Barta's bound for the XXZ model on a polyhedron of 12 triangles and 4 quadrilaterals

For 12 spins 1/2, H = Σ (−SᵢˣSⱼˣ − SᵢʸSⱼʸ + 2 SᵢᶻSⱼᶻ) over 26 bonds: the path 1–2–…–12, 1–4, 1–5, 1–9, 2–9, 2–11, 3–6, 3–11, 4–6, 5–7, 5–8, 6–12, 7–12, 8–10, 9–11, 10–12. Bound the lowest energy E with total Sᶻ = 0, and the step from E to the lowest energy with Sᶻ = 1.

Bounds are rounded outwards (lower ones down, upper ones up) unless marked “about”, and the stars' minima are rounded down. Errors and the step's range come from the printed bounds.

Every exchange element is −1/2, though the graph has odd loops, so E ≥ min Hψ/ψ for any ψ > 0 on the 924 configurations with 6 spins down. If a counts antiparallel bonds, ψ = 1 has Hψ/ψ = 13 − 1.5a. As a is at most 18 and averages 26×2×6×6/(12×11) = 156/11, −14 ≤ E ≤ −8.272.

Take ψ = tᵃ with t = 1.33. Exchanging an antiparallel bond's spins adds −½t^(the change in a) to the diagonal energy. The worst configuration at each a:
a | configurations | down spins of the worst | Hψ/ψ
18 | 44 | {1,3,6,7,9,10} | −5 − ½(2 + 8t⁻¹ + 8t⁻²) ≥ −11.269
17 | 96 | {1,2,3,5,7,10} | −4 − ½(3t + 3 + 5t⁻¹ + 3t⁻² + 2t⁻³ + t⁻⁴) ≥ −10.808
16 | 124 | {1,3,6,7,8,9} | −3 − ½(3t² + 3t + 4t⁻¹ + 5t⁻² + t⁻³) ≥ −10.778
15 | 160 | {1,2,3,6,7,8} | −2 − ½(2t³ + 2t² + 2t + 1 + 4t⁻¹ + 2t⁻² + 2t⁻³) ≥ −10.446
14 | 184 | {1,2,6,7,8,9} | −1 − ½(t⁴ + 2t³ + 4t² + 6t⁻¹ + t⁻⁴) ≥ −10.871
13 | 128 | {1,2,3,5,7,8} | −½(2t⁴ + t³ + t² + 6t + 1 + t⁻¹ + t⁻²) ≥ −10.339
12 | 72 | {2,3,5,6,7,8} | 1 − ½(2t⁴ + 4t³ + 4t + 2) ≥ −10.495
11 | 64 | {1,2,4,5,7,8} | 2 − ½(3t⁴ + 2t³ + t² + 3t + 1 + t⁻¹) ≥ −8.802
10 | 36 | {1,2,5,7,8,9} | 3 − ½(6t⁴ + 4t³) ≥ −11.093
8 | 16 | {3…8} | 5 − ½(4t⁵ + 4t⁴) ≥ −9.582
So E ≥ −11.269. Raising t worsens the row a = 10, and lowering it a = 18. Numerically, those values of a hold 0.088% and 29% of the true state's weight.

For comparison, a star of d bonds with Sᶻ = m has its lowest level at −Δ/4 − ½√((d+1)²/4 + (Δ² − 1)m²) if |m| ≤ (d − 1)/2, where Δ = 2 is the zz coupling. Its polarized states, at Δd/4, lie higher. H is half the sum of the stars of 4 and 5 bonds around every site, with the minima −0.5 − ½√(2.5² + 3×1.5²) and −0.5 − ½√(3² + 3×2²), so E ≥ ½(−8×2.303 − 4×2.792) = −14.796.

The eigenvector certifies −10.36121 ≤ E ≤ −10.36120. Barta's and Rayleigh's bounds, each optimized, with parameters counted after symmetry and errors relative to that upper end:
  tᵃ (1 parameter): −11.247 (8.5%) and −10.306 (0.53%)
  a factor per bond (4 parameters): −10.938 (5.6%) and −10.319 (0.41%)
  + pairs at distance 2 (12 parameters): −10.745 (3.7%) and −10.346 (0.15%)
  + all pairs (12 parameters): −10.745 (3.7%) and −10.346 (0.15%)
Rayleigh's best t is about 1.409, and at its unrounded value Barta's bound is about −14.4.

With 5 spins down, such functions give [−10.106, −9.689]. So by them alone the step lies between −10.106 + 10.346 = 0.24 and −9.689 + 10.745 = 1.056. That sector's eigenvector certifies [−9.70661, −9.70660], and the two eigenvectors narrow the difference to [0.65459, 0.65461].